Is the CCSD density matrix that of any state? Carbodiimide (HNCNH) with N–H at 1.4 Å, (8e, 8o)

The model geometry is C2, with these bond lengths in Å: each C–N 1.22; N1–H1, N2–H2 0.99. Angles: N1–C–N2 180°, H1–N1–C 126°. Dihedral: H1–N1–N2–H2 −98°. From there N1–H1 and N2–H2 are set to 1.4 Å, the pieces moving rigidly. H is the Coulomb Hamiltonian of 8 electrons in the 8 natural orbitals of a ¹A CASSCF/cc-pVDZ solution, with 7 inner orbitals (4 a, 3 b) kept full. This finite model is defined by its integrals in double precision, and its lower bounds say nothing about the continuum.

Orbitals (C2 labels; main atomic weights):
1 (b): π(C–N); N 2p 52%, C 2p 37%
2 (a): π(C–N); N 2p 52%, C 2p 33%
3 (b), 4 (a): σ(N–H); N 2p 66%, H 1s 30%
5 (b): σ*(N–H); H 1s 46%, N 2p 30%
6 (a): σ*(N–H); H 1s 48%, N 2p 29%
7 (b): π*(C–N); N 2p 45%, C 2p 39%
8 (a): π*(C–N); N 2p 45%, C 2p 40%

The determinant Φ with occupations |22220000⟩ lies at −147.7551 hartree. E is H's lowest singlet eigenvalue, in millihartree (mEh) from there, and −E will be called the correlation energy. Which positivity conditions do the CCSD moments break, and does that take the CCSD energy below E?

Energy bounds are rounded outwards (lower ones down, upper ones up), and the Hartree–Fock, MP2, CCSD and CCSD(T) energies towards E. The bounds' gaps, and the percentages that follow, come from the printed numbers.

⟨H⟩ is linear in the one- and two-electron density matrices (the moments), so its minimum under conditions that every state obeys is a lower bound, here certified in interval arithmetic. The minimizing moments are called the optimum. With annihilators a, occupations n = a†a and their total N, ⟨B†B⟩ ≥ 0 for any linear combination B of monomials aa (D), a†a† (Q) or a†a (G). For aaa (T1) or a†aa (T2), the three-electron terms cancel in ⟨B†B + BB†⟩ ≥ 0. The moments are spin-invariant, and obey the sum rules ⟨X(N − 8)⟩ = ⟨XS_z⟩ = 0 for X = 1 or a†a.

Full CI (900 ¹A functions) gives a state Ψ with the leading weights |22220000⟩ 0.871, |22111100⟩ 0.021, |12210110⟩ 0.011, |21121001⟩ 0.011, |22200200⟩ 0.0092, |22022000⟩ 0.0088. Ψ proves E ≤ −142.406 and is numerically exact, so a lower bound's gap to that is its own slack. MP2, CCSD (iterated from the CISD amplitudes) and CCSD(T) are floating-point values for the same H, on the restricted Hartree–Fock solution that Φ relaxes to. Its HOMO–LUMO gap is 0.61 hartree. In mEh from Φ, it lies at −1.669, MP2 at −99.430, CCSD at −139.659 and CCSD(T) at −141.583.

The CCSD moments are symmetrized matrix elements between its left (Λ) and right states. They obey the sum rules and give its energy, but since the two states differ, squares need not be positive. Like the optima, they are uncertified. In this selection, n with no arrow counts both spins, and S is an orbital's spin.
rounded mean of | Ψ | CCSD | DQG+T1+T2 | DQG
n₁ | 1.952 | 1.954 | 1.951 | 1.939
n₂ | 1.951 | 1.953 | 1.950 | 1.938
n₃ | 1.913 | 1.918 | 1.911 | 1.902
n₄ | 1.911 | 1.917 | 1.909 | 1.900
n₅ | 0.088 | 0.083 | 0.090 | 0.102
n₆ | 0.087 | 0.082 | 0.089 | 0.101
n₇ | 0.049 | 0.047 | 0.050 | 0.060
n₈ | 0.049 | 0.046 | 0.050 | 0.060
a†₆↑a†₆↓a₄↓a₄↑ | −0.097 | −0.096 | −0.099 | −0.097
a†₅↑a†₅↓a₃↓a₃↑ | −0.095 | −0.094 | −0.097 | −0.095
a†₅↑a†₅↓a₄↓a₄↑ | −0.059 | −0.057 | −0.060 | −0.077
S₅·S₆ | −0.019 | −0.018 | −0.019 | −0.017
S₃·S₄ | −0.018 | −0.018 | −0.019 | −0.017

An eigenvalue is the least value of a condition's mean square over B with coefficients of norm 1. For the CCSD moments:
condition | eigenvalue | its operator B
D | −0.00018 | 0.46 a₇↓a₇↑ + 0.40 a₈↓a₈↑ − 0.40 a₈↓a₆↑ + 0.40 a₈↑a₆↓ − 0.39 a₇↓a₅↑ + …
Q | −0.00017 | 0.49 a†₁↑a†₃↓ − 0.49 a†₁↓a†₃↑ − 0.46 a†₂↑a†₄↓ + 0.46 a†₂↓a†₄↑ − 0.20 a†₂↑a†₂↓ + …
G | −0.00022 | 0.53 a†₃↑a₇↓ − 0.51 a†₄↑a₈↓ + 0.47 a†₁↑a₅↓ + 0.47 a†₂↑a₆↓ + …
T1 | above −10⁻⁵ | –
T2 | −0.00030 | 0.34 n₆↑a₄↑ + 0.25 n₅↑a₄↑ + 0.25 n₇↑a₄↑ + 0.25 n₆↓a₄↑ − 0.24 a†₅↑a₆↑a₃↑ + …

CCSD violates D, for example on orbitals 2 [π(C–N)], 4 [σ(N–H)], 5 [σ*(N–H)] and 7 [π*(C–N)]. Take B₁ = a₄↑a₂↑ and B₂ = a₇↑a₅↑.
rounded mean of | Ψ | CCSD
B₁†B₁ = n₂↑n₄↑ | 0.932768 | 0.935174
B₂†B₂ = n₅↑n₇↑ | 0.001585 | 0.000469
B₁†B₂ = a†₂↑a†₄↑a₇↑a₅↑ | 0.021754 | 0.021231
In the last column the cross term's size exceeds the Cauchy–Schwarz limit √(0.935174×0.000469) = 0.020943. For B = B₁ − 40B₂, ⟨B†B⟩ = 0.935174 + 1600×0.000469 − 80×0.021231 = −0.012906, against 1.728448 in Ψ.

CCSD violates Q, for example on orbitals 1 [π(C–N)], 3 [σ(N–H)], 6 [σ*(N–H)] and 8 [π*(C–N)]. Take B₁ = a†₆↑a†₈↑ and B₂ = a†₁↑a†₃↑.
rounded mean of | Ψ | CCSD
B₁†B₁ = (1−n₆↑)(1−n₈↑) = 1 − n₆↑ − n₈↑ + n₆↑n₈↑ | 0.933911 | 0.936260
B₂†B₂ = (1−n₁↑)(1−n₃↑) = 1 − n₁↑ − n₃↑ + n₁↑n₃↑ | 0.001557 | 0.000423
B₁†B₂ = a₈↑a₆↑a†₁↑a†₃↑ = a†₁↑a†₃↑a₈↑a₆↑ | −0.020684 | −0.020186
In the last column the cross term's size exceeds the Cauchy–Schwarz limit √(0.936260×0.000423) = 0.019901. For B = B₁ + 42B₂, ⟨B†B⟩ = 0.936260 + 1764×0.000423 − 84×0.020186 = −0.013192, against 1.943003 in Ψ.

The lower bounds L are:
conditions | L | gap over −E | seconds
DQ | −1670.278 | 1073% | 0.4
DQG | −167.944 | 18% | 0.6
DQG+T1 | −152.362 | 7.0% | 1.3
DQG+T1+T2 | −143.577 | 0.82% | 9.1
Each comes with an identity ⟨H⟩ − L = a sum of squares, which holds for any moments that obey the sum rules. Split by condition, the certificates found give, in mEh:
certificate | moments | D | Q | G | T1 | T2 | rounding | ⟨H⟩ − L
DQ | Ψ | 780.963 | 746.908 | – | – | – | 0.001 | 1527.872
DQ | CCSD | 783.544 | 747.075 | – | – | – | 0.000 | 1530.619
DQG | Ψ | 2.664 | 2.338 | 20.535 | – | – | 0.001 | 25.538
DQG | CCSD | 2.555 | 2.169 | 23.560 | – | – | 0.001 | 28.285
DQG+T1 | Ψ | 0.332 | 0.133 | 4.059 | 5.431 | – | 0.001 | 9.956
DQG+T1 | CCSD | 0.255 | 0.105 | 6.588 | 5.755 | – | 0.000 | 12.703
DQG+T1+T2 | Ψ | 0.029 | 0.011 | 0.389 | 0.014 | 0.728 | 0.000 | 1.171
DQG+T1+T2 | CCSD | 0.072 | 0.014 | 1.146 | 0.020 | 2.666 | 0.000 | 3.918

CCSD is at least 2.747 mEh above E (about 1.9% of −E), although no state has its moments. CCSD(T) is at least 0.823 mEh above E (about 0.58% of −E). MP2 is at least 42.976 mEh above E (about 30% of −E).